A vacancy with 18 nuclei, in a field

An electron spin 1/2 has H = 1000 Sᶻ + Σ A S·I (model values, MHz) with 3 × ¹⁴N (I = 1, A = 15), 6 × ¹⁴N (I = 1, A = 12), 6 × ¹⁴N (I = 1, A = 8) and 3 × ¹¹B (I = 3/2, A = −24). Bound the lowest energy E at M = Sᶻ + Σ Iᶻ = −12, 0 and 10.

Bounds are rounded outwards (lower ones down, upper ones up), and the pieces' minima and the coefficients in Hψ/ψ are rounded down. Gains and percentages come from the printed bounds.

A star of bonds has no sign problem, so by Perron–Frobenius each group's total spin K is maximal in the lowest state, K = (3, 6, 6, 9/2). Give each a piece A S·K + βSᶻ − μm, with m = Sᶻ + Kᶻ. These sum to H − μM if Σβ = 1000 + 3μ, and then E ≥ μM + the sum of their minima. Their lower Breit–Rabi levels are −A/4 − μm − ½√(A²(K+½)² + 2Aβm + β²), or AK/2 ± β/2 − μm in the stretched states m = ±(K+½). With μ = 0, β = (362, 380, 258, 0) gives E ≥ −204.344 − 226.967 − 153.635 − 54.000 = −638.946 at every M.

Barta's bound is E ≥ min Hψ/ψ for any ψ > 0, with the off-diagonal elements made negative. View a group as 2K qubits with n up, and take ψ = Π zⁿ. To the diagonal energy, flip-flops add −Σ|A|z(2K − n)/2 with the electron up, and −Σ|A|n/(2z) with it down.

M = −12. The basis state Sᶻ = −1/2, Kᶻ = (3, −4, −6, −9/2) gives E ≤ −(1000 + 15×3 − 12×4 − 8×6 + 24×9/2)/2 = −528.5. With μ = −6.65 the minima are:
  A = 15, β = 321.05, at m = 5/2: −3.75 + 16.625 − ½√(52.5² + 24078.75 + 321.05²) ≥ −167.339
  A = 12, β = 590, at m = −9/2: −3 − 29.925 − ½√(78² − 63720 + 590²) ≥ −302.399
  A = 8, β = 114, at m = −13/2 (stretched): 24 − 57 − 43.225 ≥ −76.225
  A = −24, β = −45, at m = −5 (stretched): −54 + 22.5 − 33.25 ≥ −64.750
So E ≥ −167.339 − 302.399 − 76.225 − 64.750 + 79.8 = −530.913. With z = (11.58, 4.564, 1.207, 0.6213), Hψ/ψ is at least:
  electron up, Σn = 7: −503.245 + 94.35n₁ + 33.384n₂ + 8.828n₃ − 4.545n₄, least at (0, 0, 0, 7): −535.06
  electron down, Σn = 8: −471.5 − 8.148n₁ − 7.315n₂ − 7.315n₃ − 7.315n₄, least at (6, 2, 0, 0): −535.018
So E ≥ −535.06 by Barta. Diagonalizing 280 states certifies [−530.194, −530.193], with ⟨Kᶻ⟩ ≈ (2.56, −3.64, −5.93, −4.49).

M = 0. The basis state Sᶻ = −1/2, Kᶻ = (3, 6, −4, −9/2) gives E ≤ −(1000 + 15×3 + 12×6 − 8×4 + 24×9/2)/2 = −596.5. With μ = −4.4 the minima are:
  A = 15, β = 307, at m = 5/2: −3.75 + 11 − ½√(52.5² + 23025 + 307²) ≥ −165.977
  A = 12, β = 323, at m = 11/2: −3 + 24.2 − ½√(78² + 42636 + 323²) ≥ −174.408
  A = 8, β = 390, at m = −9/2: −2 − 19.8 − ½√(52² − 28080 + 390²) ≥ −199.792
  A = −24, β = −33.2, at m = −5 (stretched): −54 + 16.6 − 22 ≥ −59.400
So E ≥ −165.977 − 174.408 − 199.792 − 59.400 = −599.577. With z = (8.1, 8.1, 8.1, 1), Hψ/ψ is at least:
  electron up, Σn = 19: −973 + 68.25n₁ + 54.6n₂ + 36.4n₃, least at (0, 0, 10, 9): −609
  electron down, Σn = 20: −471.5 − 8.426n₁ − 6.741n₂ − 4.494n₃, least at (6, 12, 2, 0): −611.936
So E ≥ −611.936 by Barta. Diagonalizing 1414 states certifies [−597.6835, −597.6834], with ⟨Kᶻ⟩ ≈ (2.98, 5.91, −3.89, −4.49).

M = 10. The basis state Sᶻ = −1/2, Kᶻ = (3, 6, 6, −9/2) gives E ≤ −(1000 + 15×3 + 12×6 + 8×6 + 24×9/2)/2 = −636.5. With μ = −3 the minima are:
  A = 15, β = 360, at m = 5/2: −3.75 + 7.5 − ½√(52.5² + 27000 + 360²) ≥ −195.848
  A = 12, β = 394, at m = 11/2: −3 + 16.5 − ½√(78² + 52008 + 394²) ≥ −217.438
  A = 8, β = 261, at m = 11/2: −2 + 16.5 − ½√(52² + 22968 + 261²) ≥ −138.629
  A = −24, β = −24, at m = −5 (stretched): −54 + 12 − 15 ≥ −57.000
So E ≥ −195.848 − 217.438 − 138.629 − 57.000 − 30 = −638.915. With z = (14.65, 18.56, 28.34, 1), Hψ/ψ is at least:
  electron up, Σn = 29: −2992.39 + 117.375n₁ + 117.36n₂ + 117.36n₃, least at (0, 12, 8, 9): −645.19
  electron down, Σn = 30: −471.5 − 8.012n₁ − 6.324n₂ − 4.142n₃, least at (6, 12, 12, 0): −645.164
So E ≥ −645.19 by Barta. Diagonalizing 475 states certifies [−637.30618, −637.30617], with ⟨Kᶻ⟩ ≈ (3.00, 6.00, 6.00, −4.50).

Each bound's distance from the upper end of E's enclosure, relative to that end's gain below the basis state. The last two bounds optimize a log ψ that is quadratic in the n's:
M | gain | pieces | Barta | quadratic, lower | quadratic, upper
−12 | 1.693 | 43% | 287% | −530.58 (23%) | −530.183 (0.59%)
0 | 1.1834 | 160% | 1204% | −598.66 (83%) | −597.6734 (0.85%)
10 | 0.80617 | 200% | 978% | −637.399 (12%) | −637.30616 (<0.01%)